Casimir bounds for V₁₁ as a wheel of 10 with spokes to alternate sites

All 11 sites are V⁴⁺ (s = 1/2). H = Σ J Sᵢ·Sⱼ over 15 bonds (model values, cm⁻¹):
J = 120 on 1–2, 1–10, 1–11, 2–3, 3–4, 3–11, 4–5, 5–6, 5–11, 6–7, 7–8, 7–11, 8–9, 9–10, 9–11
Bound E₀, the lowest of its 2048 energies, by splitting H into solvable pieces.

Bounds are rounded outwards (lower ones down, upper ones up). Gaps, the slack and its shares come from the printed numbers.

If H is a sum of pieces, E₀ is at least the sum of their lowest eigenvalues. S(A) sums the spins on the sites A, so S(A)² = Σ s(s+1) + 2Σ Sᵢ·Sⱼ. Two such spins of sizes a and b, coupled to c (written a ⊗ b → c), have S(A)·S(B) = [c(c+1) − a(a+1) − b(b+1)]/2. Images are under the 10 symmetries generated by (2 10)(3 9)(4 8)(5 7) and (1 3)(4 10)(5 9)(6 8).

Minimizing each bond, E₀ ≥ −15×120×(1/2)×(1/2 + 1) = −1350. That would need S₁₁·S(1,3,5,7,9) = −5×0.75 = −3.75, below its minimum −1.75.

A star is a site with some of its neighbours. A linear program shares the couplings among stars:
  120 S₁·S(2,10,11) ≥ −120×(1/2)×(3/2 + 1) = −150; likewise S₃·S(2,4,11), S₅·S(4,6,11), S₇·S(6,8,11) and S₉·S(8,10,11)
So E₀ ≥ −5×150 = −750. Bicliques such as S(1,3)·S(2,11) gain nothing.

Any state's mean energy bounds E₀ from above. A collinear state with 2, 4, 6, 8, 10, 11 down satisfies every bond and gives −15×30 = −450. In a coupled state Sᵢ acts as gᵢS(A) (projection theorem), with g = 1 at first. Joining A to B adds the energy K times the product S(A)·S(B), where K = Σ J gᵢgⱼ over the bonds between them:
  Align S(2,10,11) to 3/2: g = 1/3.
  Align S(3,5) to 1: g = 1/2.
  S₁ with S(2,10,11), 1/2 ⊗ 3/2 → 1: product (2 − 0.75 − 3.75)/2 = −1.25, K = 3×120×(1/3) = 120, energy −150; g scales by (0.75 − 1.25)/2 = −1/4 and 5/4.
  S(1,2,10,11) with S₈, 1 ⊗ 1/2 → 3/2: product (3.75 − 2 − 0.75)/2 = 0.5, K = 0, energy 0; g scales by (2 + 0.5)/3.75 = 2/3 and 1/3.
  S(1,2,8,10,11) with S₉, 3/2 ⊗ 1/2 → 1: product (2 − 3.75 − 0.75)/2 = −1.25, K = 120×(1/3) + 2×120×(5/18) = 320/3, energy −400/3; g scales by (3.75 − 1.25)/2 = 5/4 and −1/4.
  S(1,2,8,9,10,11) with S₆, 1 ⊗ 1/2 → 3/2: product (3.75 − 2 − 0.75)/2 = 0.5, K = 0, energy 0; g scales by (2 + 0.5)/3.75 = 2/3 and 1/3.
  S(1,2,6,8,9,10,11) with S₇, 3/2 ⊗ 1/2 → 1: product (2 − 3.75 − 0.75)/2 = −1.25, K = 120×(1/3) + 120×(5/18) + 120×(25/108) = 910/9, energy −2275/18; g scales by (3.75 − 1.25)/2 = 5/4 and −1/4.
  S(1,2,6…11) with S₄, 1 ⊗ 1/2 → 3/2: product (3.75 − 2 − 0.75)/2 = 0.5, K = 0, energy 0; g scales by (2 + 0.5)/3.75 = 2/3 and 1/3.
  S(1,2,4,6…11) with S(3,5), 3/2 ⊗ 1 → 1/2: product (0.75 − 3.75 − 2)/2 = −2.5, K = 3×120×(125/648)×(1/2) + 2×120×(1/3)×(1/2) + 120×(5/18)×(1/2) = 1645/18, energy −8225/36.
So E₀ ≤ −150 − 400/3 − 2275/18 − 8225/36 = −22975/36, with S = 1/2.

method | certified E₀ | relative gap to −700.86
15 bonds | ≥ −1350.00 | 93%
+ 51 stars | ≥ −750.00 | 7.0%
+ 5 bicliques | ≥ −750.00 | 7.0%
+ mixtures of S(A)², S(B)², S(A)·S(B) on pairs, ≤ 6 connected sites, stars or bicliques (<0.1 s) | ≥ −750.00 | 7.0%
SDP, ⟨O†O⟩ ≥ 0 for O linear in the spins (9 moments, <0.1 s) | ≥ −1350.01 | 93%
SDP, O quadratic (123 moments, 0.2 s) | ≥ −706.94 | 0.87%
collinear | ≤ −450.00 | 36%
coupled | ≤ −638.19 | 8.9%
diagonalization (blocks ≤ 165, <0.1 s) | −700.87 to −700.86 | 0

Uncertified ⟨Sᵢ·Sⱼ⟩, averaged over images, in the ground state (coupled state in brackets): −0.426 (−0.378) on 1–2, −0.316 (−0.307) on 1–11. The last split's slack, −700.86 + 750 = 49.14, divides among its pieces by how far their means in that state (from unrounded correlations) exceed their minima:
piece | mean | minimum | share with images
120 S₁·S(2,10,11) | −140.17 | −150 | 100%

Diagonalization finds S = 1/2 for the ground state. It puts other total spins, led by 3/2, above −600.38, so at least 100.48 cm⁻¹ higher.